Delsarte–Yudin and Cohn–Woo three-point bounds for 88 particles on the sphere S⁹ with the Riesz repulsion 1/r⁴

N = 88 classical particles lie on the unit sphere in ℝ¹⁰, and r is the chord between two. The energy E sums 1/r⁴ over all 3828 pairs, and E₀ is its minimum.

Bounds are rounded outwards (lower ones down, upper ones up). The percentages that pairs and triples leave or close come from the printed bounds, and shares of the slack are rounded so that they add up.

With t = x·y = 1 − r²/2, a pair has f(t) = 1/(2 − 2t)². The zonal polynomials of S⁹ are P₁ = t, P₂ = (10t² − 1)/9, P₃ = (4t³ − t)/3, P₄ = (56t⁴ − 24t² + 1)/33, P₅ = (224t⁵ − 140t³ + 15t)/99, … By the addition theorem, each structure factor S_k = 1 + (1/44) Σ_pairs P_k(t) is a sum of squares. For h = Σ c_k P_k,
E = 3872 c₀ − 44 h(1) + Σ_pairs (f − h) + 44 Σ_(k≥1) c_k S_k,
so E₀ ≥ 3872 c₀ − 44 h(1) if h ≤ f and c₁, c₂, … ≥ 0.

Where should h touch f? The uniform moments are ⟨t^j⟩ = 0, 1/10, 0, 1/40, 0, … If S₁ to S_m vanished, a particle's 87 partners would have Σ t^j = 88⟨t^j⟩ − 1 = −1, 39/5, −1, 6/5, −1, … up to j = m. Rule m, the Gauss or Radau quadrature for these sums, puts w partners at each root t of a polynomial. As f's derivatives are nonnegative, its Hermite interpolant there is an h ≤ f. Each has c_k ≥ 0, and proves E₀ ≥ 44 Σ w f. The last column is the rule's own 1 + Σ w P_(m+1)(t), which no real configuration can make negative. All entries are calculated from the unrounded t and w.
m | polynomial | t (w) | f(t) | lower bound | S_(m+1)
1 | 87t + 1 | −0.011 (87) | 0.2444 | 935 | −8.7
2 | (t + 1)(215t − 17) | −1 (7.3), 0.079 (79.7) | 0.06250, 0.2948 | 1053 | −8.3
3 | 385t² + 45t − 34 | −0.361 (36.76), 0.244 (50.24) | 0.1349, 0.4379 | 1186.2 | −0.67
4 | (t + 1)(204t² + 11t − 17) | −1 (0.58), −0.317 (39.93), 0.263 (46.5) | 0.06250, 0.1442, 0.4602 | 1196.41 | 0.81
At m = 5, 92t³ + 180t² + 7t − 15 has a root outside (−1, 1). Rule 4 has S₆ = 2.6, S₇ = 0.19, S₈ = 1.1, S₉ = 0.54, S₁₀ = 1.8, and nothing negative up to k = 18, so by duality those degrees add nothing.

For an explicit h of degree 4, round the nodes to −1, −0.3, −0.3, 0.25, 0.25 (doubled where h is tangent). Calculated unrounded and shown to 4 decimals, f's divided differences are
order 0: 0.0625, 0.1479, 0.1479, 0.4444, 0.4444
order 1: 0.122, 0.2276, 0.5391, 1.1852
order 2: 0.1508, 0.5664, 1.1747
order 3: 0.3325, 1.1059
order 4: 0.6187
h = 0.0625 + 0.122(t + 1) + 0.1508(t + 1)(t + 0.3) + 0.3325(t + 1)(t + 0.3)² + 0.6187(t + 1)(t + 0.3)²(t − 0.25)
= 0.2458 + 0.4964t + 0.8622t² + 1.1678t³ + 0.6187t⁴
= 0.3475 + 0.7884 P₁ + 1.0146 P₂ + 0.8758 P₃ + 0.3646 P₄.
Here f − h = (t + 1)(t + 0.3)²(t − 0.25)² f⁽⁵⁾(ξ)/120 ≥ 0, h(1) = 3.3909 and E₀ ≥ 1196.

Could real particles follow rule 4? Call its shells A, B, C. The polynomials ℓ_a = Σ ℓ_ak P_k that are 1 on shell a and 0 on the others are 0.0193 + 0.0625 P₁ + 1.0432 P₂, 0.4114 − 1.8607 P₁ − 2.2721 P₂, 0.5693 + 1.7982 P₁ + 1.2289 P₂. Sums of their products would be uniform averages, so a pair in shell c, at t, would carry 88 Σ ℓ_ak ℓ_bk P_k(t)/n_k − ℓ_a(1)δ_bc − ℓ_b(1)δ_ac triangles with the other sides a and b, where n_k = 1, 10, 54 counts harmonics. The table uses the unrounded t and ℓ, and takes each triangle on one of its sides.
ab on c | Gram determinant | count
AA on A | −4 | −0.478
AB on A | −1.734 | 1.582
AC on A | −0.543 | −1.528
BB on A | −0.402 | −7.158
BC on A | −0.003 | 45.503
CC on A | −0.277 | 2.523
BB on B | 0.635 | 12.688
BC on B | 0.783 | 26.342
CC on B | 0.717 | 19.501
CC on C | 0.829 | 28.722
The count is negative for AA on A, AC on A and BB on A. The count is positive, although a negative determinant forbids the triangle, for AB on A, BC on A and CC on A.

For three distinct particles x, y, z let u = x·y, v = x·z, p = y·z − uv and q = (1 − u²)(1 − v²). The zonal polynomials of the azimuths about x become Q₀ = 1, Q₁ = p, Q₂ = (9p² − q)/8, Q₃ = (11p³ − 3pq)/8, Q₄ = (143p⁴ − 66p²q + 3q²)/80, Q₅ = (39p⁵ − 26p³q + 3pq²)/16, … Averaged over triples, M_k[i, j] = 86⟨u^i v^j Q_k⟩ + ⟨u^(i+j) (1 − u²)^k⟩ is positive semidefinite, by the same addition theorem, and the Gram determinant requires q ≥ p². A semidefinite program adds this up to total degree D, and interval arithmetic verifies its bound.
D | moments | nearest shells t (w) with w > 0.06, uncertified | lower bound | seconds
8 | 40 | −1 (0.5), −0.76 (0.1), −0.32 (39.9), 0.26 (46.4) | 1197.03 | 0.7
10 | 66 | −1 (0.3), −0.86 (0.5), −0.35 (20.9), −0.27 (19.5), 0.27 (45.7) | 1198.05 | 1.4
12 | 101 | …, −0.91 (0.1), −0.57 (2.7), −0.29 (37.9), 0.04 (1.5), 0.27 (44.5) | 1198.81 | 10
14 | 146 | …, −0.57 (2.1), −0.31 (35), −0.14 (3.9), 0.13 (3.3), 0.27 (42.2) | 1199.29 | 29
16 | 203 | …, −0.41 (5), −0.28 (33.6), 0.03 (1.3), 0.23 (15), 0.29 (29.8) | 1199.37 | 49

The best of 893 numerical descents has, numerically, 9 kinds of site, with t from −1 to 0.408. Its verified energy gives 1199.37 ≤ E₀ ≤ 1206.23. Random positions average 1531.2, so the correlation energy (the amount that the upper bound saves) is 325.0. Pairs alone leave 3.0% of the correlation energy. Triples close 6.3% of that at D = 8, 16.7% at D = 10, 24.4% at D = 12, 29.3% at D = 14 and 30.1% at D = 16, leaving 2.1%.

At D = 12 the gain over pairs (uncertified) falls to 30% without M₁, 48% without M₂ and 28% without M₃. It stays above 95% without any one of q ≥ p², M₀, M₄ and M₅. These tests don't cover the other constraints. At D = 16, S₁ to S₆ are 0, 0.00048, 0, 0.052, 0.90, 2.4 in the relaxed optimum (where 0 means under 10⁻⁴) and 5.0×10⁻¹⁰, 0.0080, 0.0050, 0.13, 1.1, 1.9 in the trial. On the trial, the certificate's slack comes from penalized triangles (35%), M₃ (31%), M₂ (14%), M₄ (13%) and smaller terms (7%). No pair's slack can exceed the gap, so interval bounds on it show that a ground state has every r ≥ 0.41.